An acceptor in a spherical valence band

The Luttinger parameters are γ₁ = 1 and γ₂ = γ₃ = 0.35. With spin-3/2 matrices J, in effective atomic units, H = 0.9375p² − 0.35(p·J)² − 1/r. Enclose E, the lowest level with total angular momentum F = 3/2 and odd parity, in the 3D continuum.

Bounds are rounded outwards (lower ones down, upper ones up), and each ε up to which W ≥ 0 is proved is rounded down. Gaps and percentages come from the printed numbers.

The bands' inverse masses are 0.3 and 1.7. The kinetic energy is ½p·Gp for a 12×12 matrix G, whose symmetric choice has eigenvalues −0.4 (×4), 1.35 (×6) and 2.75 (×2). The momenta commute, so 0.7iε_abc J_c can be added to G_ab for free, which makes them 0.3 (×10) and 4.5 (×2).

The kinetic energy is at least 0.15p², and the sector's lowest Coulomb level has n = 2, so E ≥ −1/(2·0.3·2²) ≥ −0.4167. From above, the trial function r e^(−λr) with nℓ = 2p has ⟨H⟩ = 0.22λ² − 0.5λ, and λ = 1.1 gives E ≤ −0.2838.

To prove E ≥ ε, show that H − ε has no negative eigenvalue. For a share t of the kinetic energy, write H − ε = [t(p² + λ²)/2 − 1/r] + W. The bracket is diagonal in the Sturmians, which are Coulomb functions with the common exponent λ and ⟨1/r⟩ = 1. Its entries are tλn − 1, with n = radial nodes + ℓ + 1, so only the first few are negative. W is a sum of squares ‖Xψ‖². Projecting each Xψ on a few Sturmians can only lower it, and leaves a finite matrix (Bazley–Fox).

Take t = 0.29, λ = 1.65 and ε = −0.3948, so that W = ½p·(G − 0.29)p + 0.0000375. Drop the last term, which is positive. Let c₁ to c₈ be ψ's coefficients on (nℓ) = 2p, 3p, 4p, 4f, 5p, 5f, 6p, 6f. The bracket is nonnegative on all others, and on these it gives
  −0.043c₁² + 0.4355c₂² + 0.914c₃² + 0.914c₄² + 1.3925c₅² + 1.3925c₆² + 1.871c₇² + 1.871c₈².
Projected on n ≤ 5, the term in p·(G − t)p adds
  0.2432(c₁ + 0.4556c₂ − 0.1124c₃ + 3.933c₄ − 0.1987c₅ + 1.738c₆ − 0.1051c₇ + 0.7374c₈)²
  + 0.2819(c₂ + 0.4474c₃ − 0.2734c₄ − 0.4361c₅ + 3.815c₆ − 0.2308c₇ + 1.619c₈)²
  + 0.2626(c₃ − (2√21/15)c₄ + (√2/57)c₅ − 0.02274c₆ − 0.5158c₇ + (15√21/19)c₈)²
  + 0.3083(c₄ + 0.3341c₆ − 0.009174c₈)²
  + 0.01520(c₅ − (√21/5)c₆ + (2√7/7)c₇ − (3√42/10)c₈)²
  + 0.3298(c₆ + (√2/3)c₈)²
  + 0.004125(c₇)²
  + 0.2549(c₈)².
The sum has the diagonal 0.200, 0.768, 1.24, 5.10, 1.47, 6.61, 1.97, 6.56. Eliminating c₈ down to c₁ gives the pivots 6.56, 1.91, 5.86, 1.42, 4.73, 1.02, 0.520, 0.014. With no negative pivots, E ≥ −0.3948.

Now every square is projected on n ≤ N + 1. The upper bound is Rayleigh–Ritz's on n ≤ N, with its own λ, and both are checked in interval arithmetic.
N | functions | λ | t | lower | upper | gap/binding | seconds, given λ
2 | 1 | 1.6 | 0.299 | −0.386 | −0.283 | 0.27 | 0.2
3 | 2 | 1.5 | 0.299 | −0.386 | −0.284 | 0.27 | 0.2
4 | 4 | 1.6 | 0.298 | −0.38395 | −0.3807 | 0.0085 | 0.2
6 | 8 | 1.6 | 0.298 | −0.383712 | −0.38327 | 0.0012 | 0.09
8 | 12 | 1.6 | 0.298 | −0.383654 | −0.383561 | 2.4e-4 | 0.09
11 | 18 | 1.6 | 0.298 | −0.3836312 | −0.383605 | 6.8e-5 | 0.1
15 | 26 | 1.6 | 0.298 | −0.3836246 | −0.3836207 | 1.0e-5 | 0.2
21 | 38 | 1.6 | 0.298 | −0.38362274 | −0.38362207 | 1.7e-6 | 0.2
29 | 54 | 1.6 | 0.298 | −0.38362232 | −0.38362217 | 3.9e-7 | 0.2
The binding energy obeys 0.38362217 ≤ −E ≤ 0.38362232, and relative gaps use its lower end. The earlier lower bounds fall short of the best upper one by 8.6% (heaviest mass) and 2.9% (the worked projection).

At N = 11 and λ = 1.6, a small t leaves more Sturmians with tλn < 1, and a large t makes W ≥ 0 fail sooner:
t | 1/(tλ) | W ≥ 0 is proved up to ε = | lower
0.03 | 20.8 | −0.0384 | none found
0.07 | 8.93 | −0.0896 | −0.38386
0.2 | 3.13 | −0.2560 | −0.383687
0.29 | 2.16 | −0.3712 | −0.383635
0.298 | 2.10 | −0.3815 | −0.3836312

The best Ritz function's moments (uncertified), with the first trial's in brackets, are ⟨1/r⟩ ≈ 0.767 (0.550), ⟨r⟩ ≈ 1.66 (2.27) and ⟨p²⟩ ≈ 2.52 (1.21). The weights of ℓ = 1 and 3 are 0.9405 and 0.0595.

Other levels, bounded the same way:
sector | level | lower | upper | level − E ≥ | ≤
F = 3/2, even | 1 | −0.92852 | −0.92848 | −0.54490 | −0.54485
F = 5/2, odd | 1 | −0.23028 | −0.23027 | 0.15334 | 0.15336
F = 5/2, even | 1 | −0.16760 | −0.16758 | 0.21602 | 0.21605

Varying a factor on γ₂ and γ₃:
factor | binding at least | at most
0.3 | 0.15290 | 0.15291
0.6 | 0.20329 | 0.20331
0.9 | 0.31275 | 0.31278
1 | 0.38362 | 0.38363